Magnetization steps of spins 1 on a cube with a bridging site beside each edge

All 20 sites have spin s = 1. H = Σ J Sᵢ·Sⱼ over 36 bonds:
J = 1 on the path 1–2–…–8, 1–4, 1–6, 1–9, 1–10, 1–11, 2–7, 2–9, 2–12, 2–13, 3–8, 3–12, 3–14, 3–15, 4–10, 4–14, 4–16, 5–8, 5–16, 5–17, 5–18, 6–11, 6–17, 6–19, 7–13, 7–19, 7–20, 8–15, 8–18, 8–20
Bound the lowest energy E(S) of each total spin. With M the total Sᶻ, which M are provably the ground state's in H − hM?

Bounds on E(S) are rounded outwards (lower ones down, upper ones up). Gaps, steps and percentages come from the printed numbers.

The polarized state has E(20) = 36×1 = 36. A magnon Σ uᵢS⁻ᵢ lowers this by ε if εuᵢ = Σⱼ J sⱼ(uᵢ − uⱼ). Here Σⱼ J sⱼ is 6 on {1…8} and 2 on {9…20}, which leads to ε(ε − 1)³(ε − 2)⁵(ε − 5)(ε − 6)³(ε − 9)(ε² − 9ε + 12)³ = 0. The largest ε is 9. With each spin split into 2s spins 1/2, magnons are bosons whose hard cores and SᶻSᶻ repulsion (J > 0) only raise the energy, so E(20 − k) ≥ 36 − 9k, and ε is the saturation field. A mode with this ε has u = 1 on {1,3,5,7} and −1 on {2,4,6,8}, and 0 elsewhere.

For S = 12, split H − 3M into solvable pieces and their symmetry images, whose minima add up to a lower bound. S(A) sums the spins on the sites A. M′ is a piece's own M:
  0.5 S(1,2,9)² − M′ is least at spin 0: 0.5×0 − 1×0 = 0 [12 images]
The pieces' fields total 3×1 = 3 on 1…8; 1 on 9…20. The field missing on single spins costs at most 12×2×1 = 24. Subtract the squares' s(s+1) terms, 36. The sum is −24 − 36 = −60, so at M = S, E(S) ≥ −60 + 3S.

A moment bound minimizes ⟨H⟩ requiring only ⟨O†O⟩ ≥ 0 for spin polynomials O of a given degree (at degree 3, scalars and vectors on connected sites), and that S² acts as S(S+1) in the moments used. From degree 2 it also uses two facts about a sector's lowest state: ⟨[H, Sᵢ·Sⱼ×Sₖ]⟩ = 0, and ⟨[O, [H, O]]⟩ ≥ 0 for O = Σ c Sᵢ·Sⱼ. At S = 12 the sizes are 10 (<0.1 s), 474 (1 s) and 2080 (15 s) moments. Certified bounds on E(S), with the pieces retuned for each S:
S | multiplets | magnons ≥ | pieces ≥ | degree 1 ≥ | degree 2 ≥ | degree 3 ≥ | trial ≤
19 | 19 | 27.000 | 27.000 | −10.909 | 26.783 | 26.999 | 27.000
18 | 190 | 18.000 | 18.000 | −16.671 | 18.314 | 18.629 | 18.645
17 | 1310 | 9.000 | 9.000 | −21.682 | 10.580 | 10.958 | 10.999
16 | 6935 | 0.000 | 0.000 | −25.943 | 3.583 | 4.007 | 4.072
15 | 29,849 | −9.000 | −6.000 | −29.454 | −2.680 | −2.226 | −2.128
14 | 108,186 | −18.000 | −12.000 | −32.214 | −8.216 | −7.755 | −7.609
13 | 338,010 | −27.000 | −18.000 | −34.223 | −13.030 | −12.609 | −12.398
12 | 925,395 | −36.000 | −24.000 | −35.482 | −17.111 | −16.787 | −16.621
11 | 2,246,465 | −45.000 | −27.000 | −35.989 | −20.158 | −19.521 | −19.131
10 | 4,877,300 | −54.000 | −30.000 | −36.001 | −22.404 | −21.638 | −21.196
9 | 9,528,500 | −63.000 | −33.000 | −36.001 | −24.067 | −23.240 | −22.733
8 | 1.7×10⁷ | −72.000 | −36.000 | −36.001 | −25.239 | −24.351 | −23.773
7 | 2.7×10⁷ | −81.000 | −36.000 | −36.001 | −26.013 | −25.044 | −24.153
6 | 3.9×10⁷ | −90.000 | −36.000 | −36.001 | −26.478 | −25.469 | −24.341
5 | 5.1×10⁷ | −99.000 | −36.000 | −36.001 | −26.691 | −25.705 | −24.571
4 | 5.9×10⁷ | −108.000 | −36.000 | −36.001 | −26.750 | −25.786 | −24.842
3 | 6.1×10⁷ | −117.000 | −36.000 | −36.001 | −26.772 | −25.806 | −24.736
2 | 5.4×10⁷ | −126.000 | −36.000 | −36.001 | −26.776 | −25.809 | −24.775
1 | 3.7×10⁷ | −135.000 | −36.000 | −36.001 | −26.770 | −25.805 | −24.737
0 | 1.3×10⁷ | −144.000 | −36.000 | −36.001 | −26.760 | −25.801 | −24.776

Relative to the spectrum's width, about 36 + 24.842 = 60.842, the worst gaps to the trial energies are 196% for magnons (at S = 0), 20% for pieces (at S = 8), 62% for degree 1 (at S = 19), 3.5% for degree 2 (at S = 6) and 1.9% for degree 3 (at S = 5).

M = S is lowest wherever its trial energy − hS is below the lower bound − hS′ of every other spin S′. That proves these steps below saturation:
  M = 12 between h = −16.621 + 19.521 = 2.9 and −12.609 + 16.621 = 4.012
  M = 13 between h = −12.398 + 16.787 = 4.389 and −7.755 + 12.398 = 4.643
  M = 14 between h = −7.609 + 12.609 = 5 and −2.226 + 7.609 = 5.383
  M = 15 between h = −2.128 + 7.755 = 5.627 and 4.007 + 2.128 = 6.135
  M = 16 between h = 4.072 + 2.226 = 6.298 and 10.958 − 4.072 = 6.886
  M = 17 between h = 10.999 − 4.007 = 6.992 and 18.629 − 10.999 = 7.63
  M = 18 between h = 18.645 − 10.958 = 7.687 and 27 − 18.645 = 8.355
  M = 19 between h = 27 − 18.629 = 8.371 and 36 − 27 = 9
The widest of these, at 3/5 of the full M, spans 12% of the saturation field. The table leaves M = 0, 1, 2, 3, 4, 5, 6, 7, 8, 9, 10 and 11 undecided.